One electron in Li₂H₂⁷⁺, with neighbouring nuclei 0.8 bohr apart

Nuclei of charges 3, 1, 3 and 1 are fixed in order round a square of side 0.8 bohr. In atomic units and in the continuum, an electron has h = −∇²/2 − Σ Zₖ/rₖ. Bound its lowest level E.

Final and intermediate bounds are rounded outwards (lower ones down, upper ones up), with their coefficients and those of P rounded in the safe direction and distances between nuclei down. Gaps come from the printed bounds.

1. The united atom. With kinetic shares 3/8, 1/8, 3/8, 1/8, h is an average of atoms of charge 8, so E ≥ −8²/2 = −32.

2. One function on each nucleus. With K = (κ² − ∇²)/2, each 1/rₖ is K/κ on e^(−κrₖ) and at most K/(2κ) on its K-orthogonal complement (Coulomb Sturmians). In K's inner product their normalized overlap is S = (1 + κd)e^(−κd) at distance d. So h's nth level is at least −κ²/2 if Σ Zₖ + λₙ ≤ 2κ, where λₙ is the nth largest eigenvalue of SₖₗZₗ.
At κ = 5.54, S is at most 0.0646 (d = 0.8) and 0.0138 (d = 0.8√2), and λ₁ is at most the largest row sum with the weights 1, 0.19, 1, 0.19:
nuclei 1 and 3: 3 + 0.38·0.0646 + 3·0.0138 ≤ 3.066
nuclei 2 and 4: 1 + (6·0.0646 + 0.19·0.0138)/0.19 ≤ 3.054
As 8 + 3.066 ≤ 2·5.54, E ≥ −5.54²/2 ≥ −15.35.

3. Sharing between pairs of nuclei. Take a charge 3 from each end of 1–3 and a charge 1 from each end of 2–4, and share the kinetic energy in proportion to charge. That makes h an average of diatomics h′ with charges 4 and 4. Rounding a length down only lowers the lowest level of h′ (Lieb and Simon). Let R be a diatomic's length, and r₁ and r₂ the distances to its ends. Put ξ = (r₁ + r₂)/R, η = (r₂ − r₁)/R, x = η² and ψ = (ξ + c)^σ·e^(−pξ)P(x), with σ = 8R/(2p) − 1. Then h′ψ/ψ + 2p²/R² = (GP/P − f)/(2r₁r₂), where y = 1/(ξ + c),
f = σ[2pc + σ + 1 − 2(p(c² − 1) + cσ)y + (σ − 1)(c² − 1)y²] and GP = (1 − x)(p²P − 2P′ − 4xP″) + 4xP′.
By Barta's inequality, P > 0 and GP ≥ P·max f prove that h′ is at least −2p²/R². P comes from the power series, and a polynomial is nonnegative on [0, 1] if its coefficients' running sums are.
R = 1.13, p = 2.79: σ = 9.04/5.58 − 1 ≈ 0.62007, and c = 0.9 gives f ≤ 4.119 − 0.034y + 0.045y² ≤ 4.119 for 0 < y ≤ 1/1.9. P = 1 + 1.83x + 0.82x² + 0.17x³ has GP − 4.119P = 0.0051 + 0.063033x + 0.060479x² + 1.380105x³ − 1.323297x⁴, with running sums 0.0051, 0.068133, 0.128612, 1.508717, 0.18542. So h′ ≥ −2·2.79²/1.13² ≥ −12.20.
R = 1.13, p = 2.79: σ = 9.04/5.58 − 1 ≈ 0.62007, and c = 0.9 gives f ≤ 4.119 − 0.034y + 0.045y² ≤ 4.119 for 0 < y ≤ 1/1.9. P = 1 + 1.83x + 0.82x² + 0.17x³ has GP − 4.119P = 0.0051 + 0.063033x + 0.060479x² + 1.380105x³ − 1.323297x⁴, with running sums 0.0051, 0.068133, 0.128612, 1.508717, 0.18542. So h′ ≥ −2·2.79²/1.13² ≥ −12.20.
Hence E ≥ −(3/4)·12.20 − (1/4)·12.20 = −12.2.

4. A ball around each nucleus. For any vector field F, −∇² ≥ div F − F². Take F outward, of size Z(1 − x²) with x = r/a, in disjoint balls of radius a, and zero outside. In a ball that leaves the potential −W, with W ≤ Z²(1 − x²)²/2 + 2Zx/a + Σ Zₖ/(dₖ − ax), summed over the other nuclei at distances dₖ. That sum is convex, so it lies below its chord. The resulting quartic is convex for x ≥ 0.6, and below that x² − x⁴/2 ≥ 0.82x². Outside the balls the attraction is harmonic, so it peaks on a surface, where it's below W. Hence E ≥ −max W.
Nuclei 1 and 3, a = 0.48: the chord runs from 2/0.8 + 3/1.131 ≤ 5.153 to 2/0.32 + 3/0.651 ≤ 10.86, so
W ≤ 9.653 + 18.21x − 9x² + 9x⁴/2 ≤ max(9.653 + 0.6·18.21 − 0.36·7.38, 23.363) ≤ 23.37.
Nuclei 2 and 4, a = 0.32: the chord runs from 6/0.8 + 1/1.131 ≤ 8.385 to 6/0.48 + 1/0.811 ≤ 13.74, so
W ≤ 8.885 + 11.61x − x² + x⁴/2 ≤ max(8.885 + 0.6·11.61 − 0.36·0.82, 19.995) ≤ 20.00.
So E ≥ −23.37.

5. A trial state. Put e^(−s) at nucleus 1, with s = 3.1r. Its kinetic energy is (1/2)·3.1², and its potential is 3.1·v(s), with v = 1/s − (1/s + 1)e^(−2s).
Charge 3 at the centre: v = 1.
Charge 2 at distance 0.8: s = 2.48 and v ≥ 0.39338.
Charge 3 at distance 0.8√2: s ≤ 3.5073 and v ≥ 0.28396.
So E ≤ (1/2)·3.1² − 3.1·(3 + 2·0.39338 + 3·0.28396) ≤ −9.57.

Result: −12.2 ≤ E ≤ −9.57. Relative to the trial state's total binding, 9.57, the gaps are 234% (united atom), 60.4% (Sturmians), 27.5% (pairs of nuclei) and 144% (balls). A Gaussian basis gives −10.53 (uncertified), 1.67 above the lower bound and 0.96 below the upper. The nuclei repel by 12/0.8 + 10/(0.8√2) ≥ 23.83, so the total is at least 11.63, above the −9/2 of separated nuclei.

Second case. Nuclei of charges 3, 1, 3 and 1 are fixed in order round a square of side 2 bohr.

1. The united atom. As in the last case.

2. A ball around each nucleus.
Nuclei 1 and 3, a = 1.2: the chord runs from 2/2 + 3/2.828 ≤ 2.061 to 2/0.8 + 3/1.628 ≤ 4.343, so
W ≤ 6.561 + 7.282x − 9x² + 9x⁴/2 ≤ max(6.561 + 7.282²/(4·7.38), 9.343) = 9.343.
Nuclei 2 and 4, a = 0.8: the chord runs from 6/2 + 1/2.828 ≤ 3.354 to 6/1.2 + 1/2.028 ≤ 5.494, so
W ≤ 3.854 + 4.64x − x² + x⁴/2 ≤ max(3.854 + 0.6·4.64 − 0.36·0.82, 7.994) = 7.994.
So E ≥ −9.343.

3. A trial state. Put e^(−s) at nucleus 1, with s = 3r. Its kinetic energy is (1/2)·3², and its potential is 3·v(s), with v = 1/s − (1/s + 1)e^(−2s).
Charge 3 at the centre: v = 1.
Charge 2 at distance 2: s = 6 and v ≥ 0.16665.
Charge 3 at distance 2√2: s ≤ 8.4853 and v ≥ 0.11785.
So E ≤ (1/2)·3² − 3·(3 + 2·0.16665 + 3·0.11785) ≤ −6.560.

Result: −9.343 ≤ E ≤ −6.560. Relative to the trial state's total binding, 6.560, the gaps are 388% (united atom) and 42.4% (balls). The nuclei repel by 12/2 + 10/(2√2) ≥ 9.535, so the total is at least 0.192, above the −9/2 of separated nuclei.

Third case. Nuclei of charges 3, 1, 3 and 1 are fixed in order round a square of side 3 bohr.

1. The united atom. As in the last case.

2. A ball around each nucleus.
Nuclei 1 and 3, a = 1.8: the chord runs from 2/3 + 3/4.242 ≤ 1.374 to 2/1.2 + 3/2.442 ≤ 2.896, so
W ≤ 5.874 + 4.856x − 9x² + 9x⁴/2 ≤ max(5.874 + 4.856²/(4·7.38), 6.23) ≤ 6.673.
Nuclei 2 and 4, a = 1.2: the chord runs from 6/3 + 1/4.242 ≤ 2.236 to 6/1.8 + 1/3.042 ≤ 3.663, so
W ≤ 2.736 + 3.094x − x² + x⁴/2 ≤ max(2.736 + 0.6·3.094 − 0.36·0.82, 5.33) = 5.33.
So E ≥ −6.673.

3. A trial state. Put e^(−s) at nucleus 1, with s = 3r. Its kinetic energy is (1/2)·3², and its potential is 3·v(s), with v = 1/s − (1/s + 1)e^(−2s).
Charge 3 at the centre: v = 1.
Charge 2 at distance 3: s = 9 and v ≥ 0.11111.
Charge 3 at distance 3√2: s ≤ 12.728 and v ≥ 0.078566.
So E ≤ (1/2)·3² − 3·(3 + 2·0.11111 + 3·0.078566) ≤ −5.873.

Result: −6.673 ≤ E ≤ −5.873. Relative to the trial state's total binding, 5.873, the gaps are 445% (united atom) and 13.6% (balls). The nuclei repel by 12/3 + 10/(3√2) ≥ 6.357, so the total is at least −0.316, above the −9/2 of separated nuclei.